Searching for the best lower bound from a fixed number of operators: one N=O bond and two lone pairs of nitroxyl with its O–N–H angle at 75°

Nitroxyl (HNO, SMILES N=O), with its O–N–H angle set to 75°. It lies in the xy plane. Bond lengths in Å: N–O 1.20. We keep 8 electrons in 6 localized RHF/6-31G orbitals, and freeze the other 8. Filled in the mean field: 1 = σ(N–O), 2 = sp(N), 3 = πz(N–O), 4 = p(O). Empty: 5 = πz*(N–O), 6 = σ*(N–O).

Let a_p and b_p remove an up and a down electron from orbital p, and E_pq = a_p†a_q + b_p†b_q. Then H = Σ h_pq E_pq + ½ Σ (pq|rs) (E_pq E_rs − δ_qr E_ps) is defined by these rounded integrals, with h_pq = h_qp and (pq|rs) = (qp|rs) = (rs|pq). Any others are set to zero. That can drop small repulsion integrals. With that and the rounding, this H is only a model of the active space. Energies are in millihartree.
h11 = −5676, h22 = −4025, h33 = −4336, h44 = −4450, h55 = −4116, h66 = −4107, h12 = −158, h14 = 5, h16 = 199, h24 = 71, h26 = −252, h35 = 189, h46 = −20
(11|11) = 903, (11|22) = 513, (11|33) = 622, (11|44) = 659, (11|55) = 621, (11|66) = 792, (22|22) = 796, (22|33) = 447, (22|44) = 328, (22|55) = 549, (22|66) = 549, (33|33) = 564, (33|44) = 571, (33|55) = 565, (33|66) = 590, (44|44) = 822, (44|55) = 531, (44|66) = 616, (55|55) = 614, (55|66) = 619, (66|66) = 757
(12|12) = 22, (13|13) = 59, (14|14) = 50, (15|15) = 26, (16|16) = 204, (23|23) = 34, (24|24) = 2, (25|25) = 66, (26|26) = 49, (34|34) = 24, (35|35) = 191, (36|36) = 28, (45|45) = 18, (46|46) = 33, (56|56) = 39
(11|12) = 11, (11|16) = −45, (11|24) = −5, (11|26) = 70, (11|35) = −36, (11|46) = 4, (22|12) = 16, (22|14) = −7, (22|16) = 136, (22|24) = 6, (22|26) = −35, (22|35) = 163, (22|46) = 3, (33|12) = 4, (33|14) = 2, (33|16) = −45, (33|26) = 37, (33|35) = −56, (44|12) = −13, (44|14) = −3, (44|16) = −176, (44|24) = 4, (44|26) = 58, (44|35) = −182, (44|46) = 4, (55|12) = 6, (55|14) = 2, (55|16) = 11, (55|26) = 22, (55|35) = 16, (55|46) = 2, (66|12) = 4, (66|16) = −17, (66|26) = 44, (66|35) = −13, (66|46) = 4
(12|14) = −8, (12|16) = 28, (12|26) = 24, (12|35) = 18, (12|46) = 2, (13|15) = −4, (13|23) = 15, (13|25) = 26, (13|36) = −6, (13|56) = 43, (14|24) = −6, (14|26) = −6, (14|46) = −37, (15|23) = 13, (15|25) = 13, (15|36) = 27, (15|56) = 3, (16|24) = −2, (16|26) = −20, (16|35) = 153, (23|25) = 47, (23|36) = 11, (23|56) = 12, (24|35) = −2, (24|46) = 5, (25|36) = 10, (25|56) = 20, (26|35) = −27, (26|46) = 2, (34|45) = −20

E₀ is the lowest energy of this finite-basis H for 8 electrons with total spin 0. ⟨H⟩ is linear in the moments γ_pq = ⟨E_pq⟩ and Γ(pq|rs) = ⟨E_pq E_rs⟩ − δ_qr γ_ps, the spin-free one- and two-electron reduced density matrices (RDMs). As H is real, we can take the state to be real, with γ_pq = γ_qp and Γ(pq|rs) = Γ(rs|pq) = Γ(qp|sr). Minimizing ⟨H⟩ over all values of the moments that meet a chosen set of necessary conditions is a semidefinite program, and gives a lower bound (the variational 2-RDM method, or bootstrap).

Our operators are the excitations E_pq, the triplet excitations M_pq = √6 b_p†a_q, the singlet pairs S_pq = b_q a_p + b_p a_q, the triplet pairs T_pq = √6 a_q a_p, the hole pairs S† and T†, and c_p = √2 a_p and c†. The square roots only clear fractions. Averaging a state over all directions of its spin leaves γ and Γ unchanged, so we always do so, for trial states too. Then γ and Γ determine the averages of our operators' products. Normal ordering gives
⟨E_pq†E_rs⟩ = δ_pr γ_qs + Γ(qp|rs)
⟨M_pq†M_rs⟩ = 3δ_pr γ_qs − Γ(qp|rs) − 2Γ(qs|rp)
⟨S_pq†S_rs⟩ = Γ(pr|qs) + Γ(ps|qr)

The N-representability conditions that we impose are:
- Sum rules, two for the number of electrons and one for the total spin: Σ γ_pp = 8, Σ_r Γ(pq|rr) = 7γ_pq and Σ_r Γ(pr|rq) = −2γ_pq.
- Box bounds: 0 ≤ γ_pp ≤ 2, 0 ≤ Γ(pp|qq) ≤ 4, and any other γ is within ±1 and Γ within ±2.
- ⟨A†A⟩ ≥ 0 for each single operator A above.
- The square O†O has ⟨O†O⟩ ≥ 0 for every real combination O of the operators in a chosen basis, so that their moment matrix ⟨A†B⟩ is positive semidefinite. It has a block for each type of operator, and the constant 1 counts as type E. Complete blocks give the P (S, T), Q (S†, T†) and G (E, M) conditions.

This H is small enough to diagonalize, so we do that first. To make a trial state, we take the main kets of the exact lowest state, and optimize and round their amplitudes. This trial state, which we don't normalize, gives an upper bound. In its kets, pq creates the singlet pair a_p†b_q† + a_q†b_p†, and pp creates a_p†b_p†.
ψ = 200|11 22 33 44⟩ − 41|11 22 44 55⟩ − 12|22 33 44 66⟩ − 11|11 33 44 55⟩ − 8|16 22 35 44⟩ + 6|11 22 35 44⟩ − 4|11 33 44 66⟩ + 4|13 22 44 56⟩ + 4|22 44 55 66⟩ − 3|11 22 33 55⟩ − 3|11 22 33 66⟩ − 3|11 22 44 66⟩ + 3|11 26 35 44⟩ + 2|11 24 33 55⟩ + 2|11 26 33 44⟩ − 2|12 33 44 66⟩ + 2|16 22 44 55⟩ − 2|22 33 44 55⟩ − |11 25 36 44⟩ + |12 44 55 66⟩ − |16 33 44 55⟩
Its energy is U ≈ −21801.777, and its correlation energy, counted from its first ket, is 91. The orbitals hold 1.98, 1.99, 1.91, 2.00, 0.10 and 0.02 electrons. By the gap we mean U minus the lower bound, and by a gain or loss a rise or fall of the lower bound. We also solve with complete blocks beforehand, and use that bound and E₀ to judge our progress and decide when to stop.

We start with these operators in the basis:
Complete blocks: S†, T†
The bound is then −22029.1.

We may add 12 operators, and want the smallest gap. We first choose them greedily. At each step we look for single operators or small groups that would rule out the current minimizer, and shortlist them, mainly by cheap estimates that use ψ. We try each candidate by solving again, and keep the one that raises the bound most per operator. Those that we show or work through are picked afterwards: the winner, and a sample that favours large gains and violations. Choices are made before rounding, and ties or very near ties are broken arbitrarily. Gains, losses and computed bounds follow from the rounded gaps, so a very small gain or loss shows as zero. Moments, matrix entries, weights and other diagnostics are each rounded from unrounded values, so they can disagree in the last digits, or show as zero when small. Numbers are computed in floating point unless they are called proved. Proved bounds are rounded outwards, and the windows between them come from the printed numbers, as do percentages. By the minimizer we mean the optimal moments, taken near their analytic centre if they aren't unique.

The dual solution is a certificate: it writes ⟨H⟩ as the bound plus nonnegative terms, such as weighted squares. A term's slack is its value in ψ, so the slacks add up to the gap and show where the bound, or ψ, falls short. In a tight certificate, an operator's square can therefore have a large weight only if the operator nearly annihilates ψ. A certificate's split into squares isn't unique, so squares that we quote in different places can come from different splits. If a square averages to −v at the minimizer, forcing it up to zero should raise the bound by about kv²/2, where k is its stiffness. A new operator often gains more than that, since it allows other squares too. One extra solve gives the stiffness of every square: 1/k = gᵀ(∇²Φ)⁻¹g, where g is the gradient of that average with respect to the independent moments, and Φ = −μ Σ log det is the interior-point solver's barrier, summed over the blocks and scalar inequalities, at the central path's point with μ = gap/200.

Step 1. The gap is 227.3. We try 12 candidates, and show 8.
Slack in each block or other part of the certificate, leaving out any that rounds to zero: single operators 1, S† 131, T† 95.
(a) The minimizer has Γ(16|35) = −0.91 (−0.19 in ψ; coefficient 306 in ⟨H⟩, counting every term with this moment), γ33 = 1.87, γ55 = 0.14, γ66 = 0.13, Γ(16|53) = 0.00, Γ(16|61) = −0.02, Γ(35|35) = −0.49 and Γ(35|53) = 0.00. For O = E16 + 0.5 E35 + 0.5 E53,
⟨O†O⟩ = [γ66 + Γ(16|61)] + 0.25[γ55 + Γ(35|53)] + 0.25[γ33 + Γ(35|53)] + Γ(16|53) + Γ(16|35) + 0.5Γ(35|35) = 0.11 + 0.04 + 0.47 + 0.00 − 0.91 − 0.25 = −0.54, against 0.20 in ψ.
Adding E16, E35 and E53 would give the enlarged matrix the lowest eigenvalue −0.36, whose eigenvector's square has stiffness 1100, which suggests a gain of 71. They gain 104.7.
(b) The minimizer has Γ(56|56) = −1.86 (0.01 in ψ; coefficient 39 in ⟨H⟩), Γ(55|55) = 0.13 and Γ(66|66) = 0.13. For O = S55 + S66,
⟨O†O⟩ = 2Γ(55|55) + 2Γ(66|66) + 4Γ(56|56) = 0.26 + 0.26 − 7.44 = −6.92, against 0.23 in ψ.
Adding S55 and S66 would give eigenvalue −3.5 and stiffness 14, so we expect 86. They gain 36.6.
(c) The minimizer has γ11 = 1.89. For O = E35 + 0.4 E61,
⟨O†O⟩ = [γ55 + Γ(35|53)] + 0.16[γ11 + Γ(16|61)] + 0.8Γ(16|35) = 0.14 + 0.30 − 0.73 = −0.29, against 0.27 in ψ.
Adding E35 and E61 would give eigenvalue −0.25 and stiffness 550, so we expect 17. They gain 18.0.
Gains from other candidates: E13 and E31 → 11.7; E16 and E53 → 63.2; E35, E53 and E61 → 52.7; E56 and E65 → 39.5; M56 and M65 → 39.6.
We keep E16, E35 and E53. The new certificate has E53 in the square of E16 + 0.44 E35 + 0.25 E53, with weight 451, and its cross terms with E53 supply 230 of the coefficient 306 of Γ(16|35) in ⟨H⟩.

Step 2. The gap is 122.6. We try 24 candidates, and show 9.
Terms with most slack, taking at most one from each block: the square of S11† + 0.56 S66† + 0.47 S55† + 0.38 S22† + … with weight 43 has 65; the square of E16 + 0.44 E35 + 0.25 E53 with weight 451 has 14.
The off-diagonal moments that lower the minimizer's energy most, relative to ψ, are Γ(56|56) = −1.77 (0.01 in ψ; coefficient 39 in ⟨H⟩), Γ(16|44) = 0.14 (−0.02 in ψ; coefficient −352 in ⟨H⟩) and Γ(16|16) = −0.35 (−0.12 in ψ; coefficient 204 in ⟨H⟩).
The minimizer has Γ(56|56) = −1.77 (0.01 in ψ; coefficient 39 in ⟨H⟩). For A = M56 and B = M65,
⟨A†A⟩ = 3γ66 − 2Γ(55|66) − Γ(56|65) = 0
⟨A†B⟩ = −3Γ(56|56) = 5.31, ⟨B†B⟩ = 3γ55 − 2Γ(55|66) − Γ(56|65) = 0.47
So O = A − B has ⟨O†O⟩ = −10, against 0.4 in ψ.
Adding M56 and M65 would give eigenvalue −5.1 and stiffness 5.5, so we expect 72. They gain 31.1.
Other candidates:
add | lowest eigenvector of the enlarged matrix | eigenvalue −v | eigenvector's square in ψ | k | kv²/2 | gain
E26 | 0.8 E26 − 0.4 E35 − 0.3 E16 − 0.3 E53 | −0.11 | 0.051 | 620 | 3.8 | 6.1
E26, E61 | 0.6 E26 − 0.5 E16 − 0.5 E35 − 0.3 E53 + … | −0.17 | 0.052 | 900 | 13 | 39.7
E26, E61, E62 | 0.6 E35 − 0.5 E26 + 0.5 E16 + 0.3 E53 + … | −0.20 | 0.061 | 660 | 13 | 42.5
E44 | 0.9 E16 + 0.5 E35 + 0.2 E53 − 0.06 E44 | −0.012 | 0.035 | 12000 | 0.9 | 1.3
E56, E65 | 0.7 E56 + 0.7 E65 | −1.7 | 0.07 | 48 | 69 | 30.5
E61 | 0.8 E16 + 0.6 E35 + 0.2 E53 + 0.2 E61 | −0.10 | 0.036 | 4600 | 23 | 31.4
E62 | 0.8 E35 + 0.5 E16 + 0.2 E53 − 0.2 E62 | −0.059 | 0.077 | 1800 | 3.1 | 9.4
S55, S66 | 0.7 S66 + 0.7 S55 | −3.3 | 0.11 | 14 | 76 | 29.2
We keep E61, which moves an electron from σ(N–O) to σ*(N–O).

Step 3. The gap is 91.2. We try 23 candidates, and show 6.
Slack by part: single operators 1, E 3, S† 73, T† 14.
Terms with most slack: the square of S55† + 0.92 S66† + 0.81 S22† + 0.78 S26† + … with weight 11 has 58.
Off the diagonal, the energy is lowered most by Γ(56|56) = −1.86 (0.01 in ψ; coefficient 39 in ⟨H⟩), Γ(22|35) = −0.11 (0.09 in ψ; coefficient 326 in ⟨H⟩) and γ35 = −0.05 (0.04 in ψ; coefficient 378 in ⟨H⟩).
The minimizer has Γ(56|56) = −1.86 (0.01 in ψ; coefficient 39 in ⟨H⟩), γ55 = 0.15, γ66 = 0.05, Γ(55|66) = 0.08 and Γ(56|65) = −0.02. For O = M56 − M65,
⟨O†O⟩ = [3γ66 − 2Γ(55|66) − Γ(56|65)] + [3γ55 − 2Γ(55|66) − Γ(56|65)] + 6Γ(56|56) = 0.01 + 0.31 − 11.16 = −10.84, against 0.4 in ψ.
Adding M56 and M65 would give eigenvalue −5.4 and stiffness 5.0, so we expect 73. They gain 31.1.
Other candidates:
add | eigenvector | −v | in ψ | k | kv²/2 | gain
E55 | 0.6 E35 + 0.6 E55 + 0.5 E16 + 0.2 E53 + … | −0.17 | 0.059 | 150 | 2.2 | 4.6
E56, E65 | 0.7 E56 + 0.7 E65 | −1.8 | 0.07 | 44 | 71 | 31.0
E66 | 0.6 E66 − 0.6 E35 − 0.5 E16 − 0.2 E53 + … | −0.13 | 0.020 | 200 | 1.7 | 2.2
S36, S56 | 0.7 S36 − 0.7 S56 | −0.22 | 0.012 | 91 | 2.2 | 1.1
S55, S66 | 0.7 S66 + 0.7 S55 | −3.6 | 0.11 | 13 | 84 | 29.8
We keep M56 and M65.

Step 4. The gap is 60.1. We try 31 candidates, and show 13.
Slack by part: single operators 2, E 4, M 1, S† 36, T† 17.
Terms with most slack: the square of S22† + 0.98 S11† + 0.88 S26† + 0.7 S35† + … with weight 19 has 20; the square of T23† − 0.43 T15† − 0.24 T36† + 0.14 T56† + … with weight 133 has 13.
(a) The minimizer has Γ(26|35) = 0.367 (0.07 in ψ; coefficient −54 in ⟨H⟩), Γ(35|53) = −0.340 (0.00 in ψ; coefficient 191 in ⟨H⟩), γ33 = 1.89, γ55 = 0.46, γ66 = 0.095, Γ(26|53) = 0.014, Γ(26|62) = 0.008 and Γ(35|35) = −0.28. For O = E26 − 0.7 E35 − 0.4 E53,
⟨O†O⟩ = [γ66 + Γ(26|62)] + 0.49[γ55 + Γ(35|53)] + 0.16[γ33 + Γ(35|53)] − 1.4Γ(26|53) − 0.8Γ(26|35) + 0.56Γ(35|35) = 0.103 + 0.059 + 0.248 − 0.020 − 0.294 − 0.157 = −0.061, against 0.11 in ψ.
Adding E26 would give eigenvalue −0.084 and stiffness 980, so we expect 3.5. It gains 6.6.
(b) The minimizer has Γ(35|53) = −0.34 (0.00 in ψ; coefficient 191 in ⟨H⟩) and Γ(26|35) = 0.37 (0.07 in ψ; coefficient −54 in ⟨H⟩). For A = E35, B = E16, C = E53 and D = E62,
⟨A†A⟩ = γ55 + Γ(35|53) = 0.116
⟨A†B⟩ = Γ(16|53) = 0.032, ⟨B†B⟩ = γ66 + Γ(16|61) = 0.059
⟨A†C⟩ = Γ(35|35) = −0.283, ⟨B†C⟩ = Γ(16|35) = −0.21, ⟨C†C⟩ = γ33 + Γ(35|53) = 1.55
⟨A†D⟩ = Γ(26|35) = 0.367, ⟨B†D⟩ = Γ(16|26) = 0.19, ⟨C†D⟩ = Γ(26|53) = 0.01, ⟨D†D⟩ = γ22 + Γ(26|62) = 1.89
So O = A + 0.8B + 0.3C − 0.3D has ⟨O†O⟩ = −0.069, against 0.18 in ψ.
Adding E62 would give eigenvalue −0.074 and stiffness 2000, so we expect 5.5. It gains 12.6.
Gains from other candidates: E14 → 1.9; E24 → 5.4; E26, E55 and E62 → 26.3; E46 → 0.3; E55 and E62 → 22.6; M25 → 7.0; M36 → 0.1; M45 → 3.4; M46 and M66 → 1.1; M54 → 1.3; S46 and S55 → 1.5.
We keep E62, which moves an electron from sp(N) to σ*(N–O).

Step 5. The gap is 47.5. We try 30 candidates, and show 8.
The minimizer has Γ(35|55) = −0.24 (−0.01 in ψ; coefficient 32 in ⟨H⟩) and Γ(35|53) = −0.24 (0.00 in ψ; coefficient 191 in ⟨H⟩). For A = E35, B = E16, C = E55 and D = E53,
⟨A†A⟩ = γ55 + Γ(35|53) = 0.14
⟨A†B⟩ = Γ(16|53) = 0.04, ⟨B†B⟩ = γ66 + Γ(16|61) = 0.05
⟨A†C⟩ = Γ(35|55) = −0.24, ⟨B†C⟩ = Γ(16|55) = −0.17, ⟨C†C⟩ = γ55 + Γ(55|55) = 0.59
⟨A†D⟩ = Γ(35|35) = −0.34, ⟨B†D⟩ = Γ(16|35) = −0.18, ⟨C†D⟩ = γ35 + Γ(35|55) = −0.34, ⟨D†D⟩ = γ33 + Γ(35|53) = 1.63
So O = A + 0.8B + 0.7C + 0.4D has ⟨O†O⟩ = −0.32, against 0.15 in ψ.
Adding E55 would give eigenvalue −0.20 and stiffness 210, so we expect 4.2. It gains 10.0.
Other candidates:
add | eigenvector | −v | in ψ | k | kv²/2 | gain
1 | 0.7 E16 + 0.6 E35 + 0.2 E53 + 0.1 + … | −0.019 | 0.040 | 3500 | 0.6 | 1.8
M15 | 0.7 M56 + 0.7 M15 − 0.3 M65 | −0.18 | 0.060 | 60 | 1.0 | 0.7
M25 | 0.7 M56 − 0.7 M25 − 0.2 M65 | −0.61 | 0.047 | 85 | 16 | 7.2
M34 | 0.9 M56 + 0.4 M34 − 0.2 M65 | −0.065 | 0.10 | 77 | 0.2 | 0.3
M36 | 0.7 M56 + 0.6 M36 − 0.2 M65 | −0.30 | 0.049 | 29 | 1.3 | 1.3
M45 | 0.7 M45 − 0.7 M56 + 0.3 M65 | −0.90 | 0.050 | 13 | 5.3 | 2.4
S26, S55 | 0.8 S26 + 0.6 S55 | −0.20 | 0.069 | 100 | 2.0 | 1.8
We keep E55, which counts the electrons in πz*(N–O).

In tables, O combines the new operators, and perhaps some already in the basis, so that its square has a negative average at the minimizer.

Steps 6 to 9, showing only what we keep:
step | gap | add | O | ⟨O†O⟩ | in ψ | gain
6 | 37.5 | M25 | M56 − 0.9 M25 | −1.3 | 0.05 | 9.8
7 | 27.66 | E26 | E26 − 0.8 E35 − 0.3 E53 + 0.2 E62 | −0.16 | 0.086 | 4.71
8 | 22.95 | E42 | E16 + 0.6 E42 − 0.4 E35 + 0.2 E55 | −0.025 | 0.0080 | 2.85
9 | 20.10 | E44 | E35 + 0.2 E53 − 0.1 E44 + 0.1 E61 | −0.014 | 0.029 | 1.62

With 12 operators added, the bound is −21820.26 and the gap is 18.48.

Later choices can make earlier ones redundant, so we next try swaps. We take out each of the added operators in turn, try up to 20 likely others in its place, and list the best of them. For up to seven rounds we make the best swap, unless it gains very little. After the first round, a table may show only the best swap and a random sample of the others.

Swap 1. The gap is 18.48.
Slack by part: single operators 0.7, E 2.9, M 1.2, S† 9.6, T† 4.1.
Terms with most slack: the square of S22† + 0.91 S11† + 0.64 S44† + 0.59 S33† + … with weight 60 has 4.8; the square of E16 + 0.62 E35 + 0.24 E53 + 0.15 E61 + … with weight 380 has 2.5.
Off the diagonal, the energy is lowered most by Γ(35|53) = −0.08 (0.00 in ψ; coefficient 191 in ⟨H⟩), Γ(16|22) = −0.08 (−0.02 in ψ; coefficient 272 in ⟨H⟩), Γ(16|16) = −0.18 (−0.12 in ψ; coefficient 204 in ⟨H⟩) and Γ(22|35) = 0.056 (0.086 in ψ; coefficient 326 in ⟨H⟩).
take out | gap without it | put in | gap then
E16 | 95.2 | M36 | 94.1
E26 | 22.40 | E22 | 20.47
E35 | 79.6 | E22 | 76.4
E42 | 21.27 | E22 | 15.41
E44 | 20.10 | E33 | 18.84
E53 | 104.9 | E22 | 102.8
E55 | 35.0 | E22 | 27.26
E61 | 50.3 | E22 | 45.6
E62 | 24.73 | E22 | 18.91
M25 | 28.45 | E22 | 20.48
M56 | 68.9 | E22 | 67.6
M65 | 68.1 | E22 | 67.2
Without E42, the minimizer has Γ(16|22) = −0.11 (−0.02 in ψ; coefficient 272 in ⟨H⟩) and Γ(44|44) = 1.86 (2.00 in ψ). For A = E16, B = E22, C = E44 and D = E61,
⟨A†A⟩ = γ66 + Γ(16|61) = 0.039
⟨A†B⟩ = Γ(16|22) = −0.106, ⟨B†B⟩ = γ22 + Γ(22|22) = 3.82
⟨A†C⟩ = Γ(16|44) = −0.017, ⟨B†C⟩ = Γ(22|44) = 3.732, ⟨C†C⟩ = γ44 + Γ(44|44) = 3.79
⟨A†D⟩ = Γ(16|16) = −0.20, ⟨B†D⟩ = Γ(16|22) = −0.11, ⟨C†D⟩ = Γ(16|44) = −0.02, ⟨D†D⟩ = γ11 + Γ(16|61) = 1.97
So O = A + 0.5B − 0.5C + 0.1D has ⟨O†O⟩ = −0.043, against 0.026 in ψ.
We swap E42 for E22.

Swap 2. The gap is 15.41.
take out | gap without it | put in | gap then
E16 | 94.6 | E33 | 93.1
E22 | 21.27 | E42 | 18.48
E26 | 20.54 | E33 | 19.26
E35 | 76.5 | M31 | 75.6
E44 | 22.38 | 1 | 16.68
E53 | 102.9 | E46 | 102.7
E55 | 27.30 | E66 | 20.16
E61 | 45.8 | E33 | 44.7
E62 | 19.08 | E33 | 17.96
M25 | 20.86 | M15 | 19.58
M56 | 67.7 | E33 | 66.5
M65 | 67.2 | E33 | 66.1
These swaps would gain very little, if anything, so we stop.

A greedy search favours the blocks that it has already opened. So for each block that lacks more than 6 operators at the start, we also try filling it first, and using the others only once it stops gaining. In both stages we undo any last steps that gain little per operator. These are the operators picked, with the gap after each:
Block E first: E16, E35 and E53 → 122.6; E61 → 91.2; E56 and E65 → 60.2; E62 → 47.8; E55 → 37.7; E25 → 29.60; E26 → 24.32; E42 → 21.86; E44 → 20.04.
Block M first: we end with the same operators as the greedy search.
Block S first: S55 and S66 → 190.7; S26 → 187.3; S33 → 184.2; E16, E35 and E53 → 84.6; E61 → 52.1; E62 → 40.5; E55 → 28.85; E26 → 23.80; E42 → 20.50.
Block T first: we find no operator or small group in it that is worth adding.
We also try a beam search, with a tighter shortlist. It extends each basis by only its most promising candidates, and keeps the best four such bases of each size, counting those with equal gaps as one. It picks these, with the gap after each: M56 and M65 → 187.7; E16, E35, E53 and E61 → 60.1; E55 and E62 → 37.5; M25 → 27.66; E44 → 24.36; E22 → 20.54; E26 → 15.41.

We can also work downwards, by completing blocks and then repeatedly dropping the new operators that the certificate needs least, until few enough are left:
blocks completed | new operators | gap with them all | left after pruning | gap
E | 37 | 8.48 | 1, E16, E22, E26, E35, E53, E55, E56, E61, E62, E65, E66 | 21.25
all | 121 | 4.72 | 1, E16, E22, E33, E35, E53, E55, E61, E62, E66, S33, S66 | 67.1
We also try completing block M, block S or block T, but even that doesn't beat the greedy choice, so we don't prune them.

The best choice that we kept is E16, E22, E26, E35, E44, E53, E55, E61, E62, M25, M56 and M65, with a gap of 15.41 against the greedy 18.48. It has 11 operators in common with the greedy choice.

Completing every block, which gives all of P, Q and G, would leave a gap of 4.72. Adding the T1 and T2 conditions as well, ⟨O†O + OO†⟩ ≥ 0 for every cubic O, would leave 0.887.

The sum-of-squares certificate for the conditions that we chose, rounded to rational numbers and verified in exact arithmetic, proves E₀ ≥ −21817.20. These are some of its main squares:
weight | operator | slack
526 | E16 + 0.31 E35 − 0.21 E44 + 0.2 E22 + … | 1.6
282 | S13† + 0.19 S23† + 0.1 S56† − 0.06 S36† + … | 0.5
222 | S11† + 0.09 S66† − 0.09 S16† + 0.06 S33† + … | 0.9
197 | S22† − 0.16 S26† − 0.12 S24† + 0.1 S35† + … | 0.7
136 | E35 − 0.47 E26 + 0.24 E53 − 0.11 E44 + … | 0.8
88 | T15† + 0.39 T36† − 0.11 T13† − 0.03 T23† + … | 0.9
Since E16 puts an electron into the nearly full σ(N–O), it nearly annihilates ψ, and its square averages to only 0.027 there.
To see why S13† and S56† go together, note that S13†|16 22 35 44⟩ = S56†|11 22 33 44⟩ and S13†|13 22 44 56⟩ = −2 S56†|11 22 33 44⟩. In ψ, |16 22 35 44⟩, |13 22 44 56⟩ and |11 22 33 44⟩ have amplitudes −8, 4 and 200, so they cancel in S13† + 0.08 S56†. Its square averages to 0.00067 in ψ, against 0.013 for S13† alone.
Note that S11†|22 33 44 66⟩ = S66†|11 22 33 44⟩. These kets have amplitudes −12 and 200 in ψ, so they cancel in S11† + 0.06 S66†. Its square averages to 0.00067 in ψ, against 0.015 for S11† alone.

With the trial state, we have proved −21817.20 ≤ E₀ ≤ −21801.77, a window of 15.43, or 17% of ψ's correlation energy. Our earlier diagonalization gave E₀ ≈ −21802.51, so the lower bound is off by 14.69 and the upper by 0.74.